Stretching zero-point energy of cyanoacetic acid

Consider the 8 bonds of cyanoacetic acid (SMILES N#CCC(=O)O), with the dihedrals O(terminal)–C–C–C near 0° and O–C–O–H near 0°, leaving out all other motion: 1 is C–N (1.157 Å, a = 2.15 Å⁻¹); 2 is C–C (1.460 Å, a = 1.8 Å⁻¹); 3 is C–C (1.526 Å, a = 1.83 Å⁻¹); 4 is C–O (1.199 Å, a = 2.24 Å⁻¹); 5 is C–O (1.345 Å, a = 2.22 Å⁻¹); 6 and 7 are C–H (1.103 Å, a = 1.93 Å⁻¹); 8 is O–H (0.973 Å, a = 2.32 Å⁻¹). With Δrᵢ a bond's extension and aᵢ its Morse parameter, let xᵢ = aᵢΔrᵢ ∈ ℝ, pᵢ = −i∂/∂xᵢ and yᵢ = 1 − exp(−xᵢ). Wilson's kinetic matrix and B3LYP/def2-SVP force constants, rounded and without couplings under 0.4%, give symmetric matrices g and f. In cm⁻¹, H = p·gp + y·fy, with

p·gp = 12.1(p₁² + p₅²) + 9.1p₂² + 9.41p₃² + 12.3p₄² + 67.5(p₆² + p₇²) + 95.7p₈² − 11p₁p₂ − 3.7p₂p₃ − 3.3(p₂p₆ + p₂p₇) − 6.8p₃p₄ − 3.8p₃p₅ − 3.1(p₃p₆ + p₃p₇) − 7.9p₄p₅ − 3.2p₅p₈ − 2.9p₆p₇,
y·fy = 110000y₁² + 43000y₂² + 32100y₃² + 72200y₄² + 34000y₅² + 35500(y₆² + y₇²) + 37000y₈² + 920y₁y₂ − 1000y₁y₃ + 3600y₂y₃ − 560y₂y₄ + 1500(y₂y₆ + y₂y₇) + 7400y₃y₄ + 5600y₃y₅ + 820(y₃y₆ + y₃y₇) − 410y₃y₈ + 13000y₄y₅ − 960y₄y₈ + 1600y₅y₈ + 420y₆y₇.

Bound its lowest eigenvalue E. All claims are about this model, not about experiment.

Bounds, including any figure marked "at least", are rounded outwards (lower ones down, upper ones up); within lower bounds, ε and d·η/2 are rounded up, and the bonds' energies down. The percentages below come from the printed numbers.

Uncoupled, each bond would be a Morse oscillator with energy √(gᵢᵢfᵢᵢ) − gᵢᵢ/4, in all 1150.665 + 623.265 + 547.248 + 939.294 + 638.380 + 2·1531.108 + 1857.803 = 8818.871. Since |2gᵢⱼpᵢpⱼ| ≤ ε(gᵢᵢpᵢ² + gⱼⱼpⱼ²) for ε = |gᵢⱼ|/√(gᵢᵢgⱼⱼ), and likewise for f, paying for the cross terms leaves the shares (0.475, 0.141, 0.18, 0.359, 0.449, 0.849, 0.849, 0.952) of the gᵢᵢ and (0.984, 0.898, 0.748, 0.775, 0.76, 0.961, 0.961, 0.961) of the fᵢᵢ. So E ≥ 787.3 + 222.26 + 201.24 + 495.96 + 373.32 + 2·1383.91 + 1777.07 = 6624.97, and with one quantum in bond 3 the next level is at least 7024.91.

Completing a square with any vector field F(x) gives p·gp ≥ div F − F·g⁻¹F. Take F = N(y − η) for a matrix N with diagonal d, so that div F = Σdᵢ(1 − yᵢ), and put η = f⁻¹d/2. What remains is a quadratic form, and

E ≥ tr N − d·η/2 whenever f − Nᵀg⁻¹N ⪰ 0.

For N = diag(793.6, 264.8, 265.4, 639, 442.3, 1443.4, 1443.4, 1848.9) that matrix has the pivots 36400, 24900, 21100, 24400, 11100, 2830, 1060, 0.996, and E ≥ 7140.8 − 56.60. The choice N = √(gf) makes the matrix vanish. Its trace is half the sum of the harmonic frequencies 842.4, 1068.7, 1263.7, 1895.5, 2414.2, 3070.8, 3119.8, 3762.7, which before their rounding is at least 8718.90. It has d = (1131.57, 575.87, 514.17, 913.47, 608.40, 1547.01, 1547.01, 1881.41) and η = (0.00515, 0.00567, 0.00615, 0.00559, 0.00677, 0.0215, 0.0215, 0.0254), whose unrounded values give d·η/2 ≤ 67.84.

From above, take the product of exp(−bᵢ(1 − mᵢ)xᵢ + bᵢyᵢ), with b = (95.35, 68.74, 58.41, 76.62, 53.01, 22.93, 22.93, 19.66) and means ⟨y⟩ = m = (0.00525, 0.00623, 0.00662, 0.00573, 0.00719, 0.0215, 0.0215, 0.0254). Its energy is 4375.91 (kinetic) + 4376.43 (variances) + 69.05 (m·fm). Ritz's method multiplies it by polynomials in y. Each distance below is to the best opposite bound, 8651.06 or 8651.75, relative to the anharmonic correction 67.84.

method | bound | distance | time
N diagonal | ≥ 7084.20 | 2310% | 50 ms
N on bonds that meet (30 entries) | ≥ 8595.6 | 83% | 60 ms
N full (64 entries) | ≥ 8651.06 | 1.0% | 50 ms
degree 0 (1 function) | ≤ 8821.4 | 251% | 80 ms
degree 2 (45 functions) | ≤ 8668.3 | 25% | 70 ms
degree 4 (495 functions) | ≤ 8653.3 | 3.3% | 100 ms
degree 6 (3003 functions) | ≤ 8651.75 | 1.0% | 700 ms

Temple's inequality cannot start, since 7024.91 is 1630 below the trial energy. So 8651.06 ≤ E ≤ 8651.75 for cyanoacetic acid, and the uncoupled value is too high by at least 160.

Forcing some entries of N to zero, and maximizing its trace again, shows what the 5 kinds of pair with the largest |NᵢⱼNⱼᵢ| are worth; the loss is the fall in the lower bound. Couplings are relative to the geometric mean of the diagonal, and the correlation of the y's is the Ritz state's.

pairs | bonds | in g | in f | correlation | loss
(1,2) | C–N, C–C | −0.524 | 0.007 | −0.275 | 460
(3,4) | C–C, C–O | −0.316 | 0.077 | −0.193 | 190
(4,5) | C–O, C–O | −0.324 | 0.131 | −0.226 | 170
(2,3) | C–C, C–C | −0.200 | 0.048 | −0.142 | 74
(3,5) | C–C, C–O | −0.178 | 0.085 | −0.146 | 87

For other masses, recalculate the full N, and the Ritz value at degree 6 with b and m adapted to the new g. A deuteron on bond 6 makes g₆₆ = 36.37 and 8244.76 ≤ E ≤ 8245.47. A deuteron on bond 8 makes g₈₈ = 50.72 and 8149.91 ≤ E ≤ 8150.60. In this model deuterium therefore prefers bond 8 (O–H), by at least 94 cm⁻¹.

Gaps and ratios use the printed bounds unless stated. Intermediate decimals and uncertified values are each rounded from full precision. The final lower bound is that of the full N, kept to eight decimals.